A sum of squares for free fermions on a graph of seven sites and eight bonds

The c are fermion operators, and n = c†c. There are N particles. Enclose the lowest eigenvalue E₀ of
  (a) H = −2n₂ − 2n₆ − (c†₁c₂ + c†₂c₃ + c†₂c₄ + c†₃c₅ + c†₃c₆ + c†₄c₅ + c†₄c₆ + c†₆c₇ + h.c.); N = 3
  (b) H = 2n₃ + 2n₄ − n₅ − (2c†₁c₂ + c†₂c₃ + c†₂c₄ + 2c†₃c₅ + c†₃c₆ + 2c†₄c₅ + c†₄c₆ + 2c†₆c₇ + h.c.); N = 3

Bounds are rounded outwards (lower ones down, upper ones up). Unless stated otherwise, percentages come from the rounded numbers as printed.

(a) The aim is to write the energy as a constant plus squares A†A, whose means cannot be negative. H is unchanged by complex conjugation and the site permutations (3 4) and (1 7)(2 6). Average the ground state over the group that these generate, and write ≃ between operators that then have equal means. Then H ≃ −4n₂ − 4c†₁c₂ − 8c†₂c₃ − 4c†₃c₅. Take
  A₁ = 4c₃ + c₅ − 4c₆ + 9c₇
    A₁†A₁ = 16n₃ + n₅ + 16n₆ + 81n₇ + (4c†₃c₅ − 16c†₃c₆ + 36c†₃c₇ − 4c†₅c₆ + 9c†₅c₇ − 36c†₆c₇ + h.c.) ≃ 81n₁ + 16n₂ + 16n₃ + n₅ − 72c†₁c₂ + 72c†₁c₃ + 18c†₁c₅ − 32c†₂c₃ − 8c†₂c₅ + 8c†₃c₅
  A₂ = c₂ − 9c₃ − 2c₄ + 6c₅ + 3c₆
    A₂†A₂ = n₂ + 81n₃ + 4n₄ + 36n₅ + 9n₆ − (9c†₂c₃ + 2c†₂c₄ − 6c†₂c₅ − 3c†₂c₆ − 18c†₃c₄ + 54c†₃c₅ + 27c†₃c₆ + 12c†₄c₅ + 6c†₄c₆ − 18c†₅c₆ + h.c.) ≃ 10n₂ + 85n₃ + 36n₅ − 88c†₂c₃ + 48c†₂c₅ + 6c†₂c₆ + 36c†₃c₄ − 132c†₃c₅
  A₃ = 5c†₃ + 4c†₄ + 2c†₅ + 11c†₆ + 4c†₇
    A₃†A₃ = 182 − 25n₃ − 16n₄ − 4n₅ − 121n₆ − 16n₇ − (20c†₃c₄ + 10c†₃c₅ + 55c†₃c₆ + 20c†₃c₇ + 8c†₄c₅ + 44c†₄c₆ + 16c†₄c₇ + 22c†₅c₆ + 8c†₅c₇ + 44c†₆c₇ + h.c.) ≃ 182 − 16n₁ − 121n₂ − 41n₃ − 4n₅ − 88c†₁c₂ − 72c†₁c₃ − 16c†₁c₅ − 198c†₂c₃ − 44c†₂c₅ − 40c†₃c₄ − 36c†₃c₅
  (Σn − 3) ≃ −3 + 2n₁ + 2n₂ + 2n₃ + n₅, whose mean is 0
Let W = A₁†A₁ + A₂†A₂ + A₃†A₃ − 33(Σn − 3), and compare it with the energy term by term:
operator | coefficient in W | in 40H
c†₁c₂ | −72 − 88 = −160 | −160
c†₂c₃ | −32 − 88 − 198 = −318 | −320
c†₃c₅ | 8 − 132 − 36 = −160 | −160
n₂ | 16 + 10 − 121 − 33·2 = −161 | −160
n₃ | 16 + 85 − 41 − 33·2 = −6 | 0
c†₁c₃ | 72 − 72 = 0 | 0
n₅ | 1 + 36 − 4 − 33 = 0 | 0
c†₂c₅ | −8 + 48 − 44 = −4 | 0
c†₁c₅ | 18 − 16 = 2 | 0
n₁ | 81 − 16 − 33·2 = −1 | 0
c†₂c₆ | 6 | 0
c†₃c₄ | 36 − 40 = −4 | 0
1 | 182 − 33·(−3) = 281 | 0
So 40H ≃ W − 281 + n₁ + n₂ + 6n₃ − 2c†₁c₅ − 2c†₂c₃ + 4c†₂c₅ − 6c†₂c₆ + 4c†₃c₄. As ⟨W⟩ ≥ 0 and products of n's have means in [0, 1] and the other terms in [−½, ½], E₀ ≥ (−281 − 1 − 1 − 2 − 3 − 2)/40 = −29/4 = −7.25.

For an upper bound, take the product (unnormalized; a ket lists its sites' occupations, and its own creation operators stand in the order of those sites):
  2|11000⟩ + 2|10100⟩ + 2|10010⟩ + 3|10001⟩ + 4|01100⟩ + 4|01010⟩ + 7|01001⟩ + 2|00101⟩ + 2|00011⟩ on sites 1, 2, 3, 4 and 5, with ⟨c†₁c₂⟩ = 37/110, ⟨c†₂c₃⟩ = ⟨c†₂c₄⟩ = 9/55, ⟨c†₃c₅⟩ = ⟨c†₄c₅⟩ = 17/55, ⟨n₂⟩ = 17/22
  5|10⟩ + 2|01⟩ on sites 6 and 7, with ⟨c†₆c₇⟩ = 10/29, ⟨n₆⟩ = 25/29
The blocks are created one after another. Between two of them, hopping has mean 0, and densities are independent. This gives −2·(37/110) − 4·(9/55) − 4·(17/55) − 2·(10/29) = −5189/1595 from the hopping and −2·(17/22) − 2·(25/29) = −1043/319 from the site terms. So ⟨H⟩ ≤ −6.5228.

Hence −7.25 ≤ E₀ ≤ −6.5228, a gap of 22% of the energy that the trial state gains by hopping (3.253). Numerically (uncertified) E₀ ≈ −6.8205, so the lower bound has 59% of the slack. Of the unrounded lower bound's slack in the ground state, in shares rounded to add up, the squares in turn hold 5%, 12%, 11%, and the leftover terms 72%.

(b) Average as before. Then H ≃ 4n₃ − n₅ − 8c†₁c₂ − 8c†₂c₃ − 8c†₃c₅. Take
  A₁ = c₁ + c₂ − 7c₃ + 3c₅ + c₆
    A₁†A₁ = n₁ + n₂ + 49n₃ + 9n₅ + n₆ + (c†₁c₂ − 7c†₁c₃ + 3c†₁c₅ + c†₁c₆ − 7c†₂c₃ + 3c†₂c₅ + c†₂c₆ − 21c†₃c₅ − 7c†₃c₆ + 3c†₅c₆ + h.c.) ≃ n₁ + 2n₂ + 49n₃ + 9n₅ + 2c†₁c₂ − 14c†₁c₃ + 6c†₁c₅ + 2c†₁c₆ − 28c†₂c₃ + 12c†₂c₅ + 2c†₂c₆ − 42c†₃c₅
  A₂ = 5c₁ − 5c₂ + 2c₃
    A₂†A₂ = 25n₁ + 25n₂ + 4n₃ − (25c†₁c₂ − 10c†₁c₃ + 10c†₂c₃ + h.c.) ≃ 25n₁ + 25n₂ + 4n₃ − 50c†₁c₂ + 20c†₁c₃ − 20c†₂c₃
  A₃ = 5c†₁ + 6c†₂ + 3c†₃ + 3c†₄ + 7c†₅ + 2c†₆
    A₃†A₃ = 132 − 25n₁ − 36n₂ − 9n₃ − 9n₄ − 49n₅ − 4n₆ − (30c†₁c₂ + 15c†₁c₃ + 15c†₁c₄ + 35c†₁c₅ + 10c†₁c₆ + 18c†₂c₃ + 18c†₂c₄ + 42c†₂c₅ + 12c†₂c₆ + 9c†₃c₄ + 21c†₃c₅ + 6c†₃c₆ + 21c†₄c₅ + 6c†₄c₆ + 14c†₅c₆ + h.c.) ≃ 132 − 25n₁ − 40n₂ − 18n₃ − 49n₅ − 60c†₁c₂ − 60c†₁c₃ − 70c†₁c₅ − 20c†₁c₆ − 96c†₂c₃ − 112c†₂c₅ − 24c†₂c₆ − 18c†₃c₄ − 84c†₃c₅
  (Σn − 3) ≃ −3 + 2n₁ + 2n₂ + 2n₃ + n₅, whose mean is 0
Let W = 10A₁†A₁ + 10A₂†A₂ + A₃†A₃ − 115(Σn − 3):
operator | in W | in 72H
c†₁c₂ | 10·2 + 10·(−50) − 60 = −540 | −576
c†₂c₃ | 10·(−28) + 10·(−20) − 96 = −576 | −576
c†₃c₅ | 10·(−42) − 84 = −504 | −576
n₃ | 10·49 + 10·4 − 18 − 115·2 = 282 | 288
n₅ | 10·9 − 49 − 115 = −74 | −72
n₁ | 10 + 10·25 − 25 − 115·2 = 5 | 0
c†₁c₃ | 10·(−14) + 10·20 − 60 = 0 | 0
c†₁c₅ | 10·6 − 70 = −10 | 0
c†₁c₆ | 10·2 − 20 = 0 | 0
n₂ | 10·2 + 10·25 − 40 − 115·2 = 0 | 0
c†₂c₅ | 10·12 − 112 = 8 | 0
c†₂c₆ | 10·2 − 24 = −4 | 0
c†₃c₄ | −18 | 0
1 | 132 − 115·(−3) = 477 | 0
So 72H ≃ W − 477 − 5n₁ + 6n₃ + 2n₅ − 36c†₁c₂ + 10c†₁c₅ − 8c†₂c₅ + 4c†₂c₆ + 18c†₃c₄ − 72c†₃c₅. Thus E₀ ≥ (−477 − 5 − 18 − 5 − 4 − 2 − 9 − 36)/72 = −139/18 ≥ −7.7223.

For an upper bound, take the product:
  |11000⟩ + 2|10100⟩ + 2|10010⟩ + 5|10001⟩ + 2|01100⟩ + 2|01010⟩ + 5|01001⟩ + |00101⟩ + |00011⟩ on sites 1, 2, 3, 4 and 5, with ⟨c†₁c₂⟩ = 11/23, ⟨c†₂c₃⟩ = ⟨c†₂c₄⟩ = 7/69, ⟨c†₃c₅⟩ = ⟨c†₄c₅⟩ = 20/69, ⟨n₃⟩ = ⟨n₄⟩ = 3/23, ⟨n₅⟩ = 52/69
  |10⟩ + |01⟩ on sites 6 and 7, with ⟨c†₆c₇⟩ = 1/2
This gives −4·(11/23) − 4·(7/69) − 8·(20/69) − 4·(1/2) = −458/69 from the hopping and 4·(3/23) − 52/69 = −16/69 from the site terms. So ⟨H⟩ = −158/23 ≤ −6.8695.

Hence −7.7223 ≤ E₀ ≤ −6.8695, a gap of 13% of the energy that the trial state gains by hopping (6.638). Numerically E₀ ≈ −7.0633, so the lower bound has 77% of the slack. The squares hold 7%, under 1%, 5%, and the leftover terms 88%.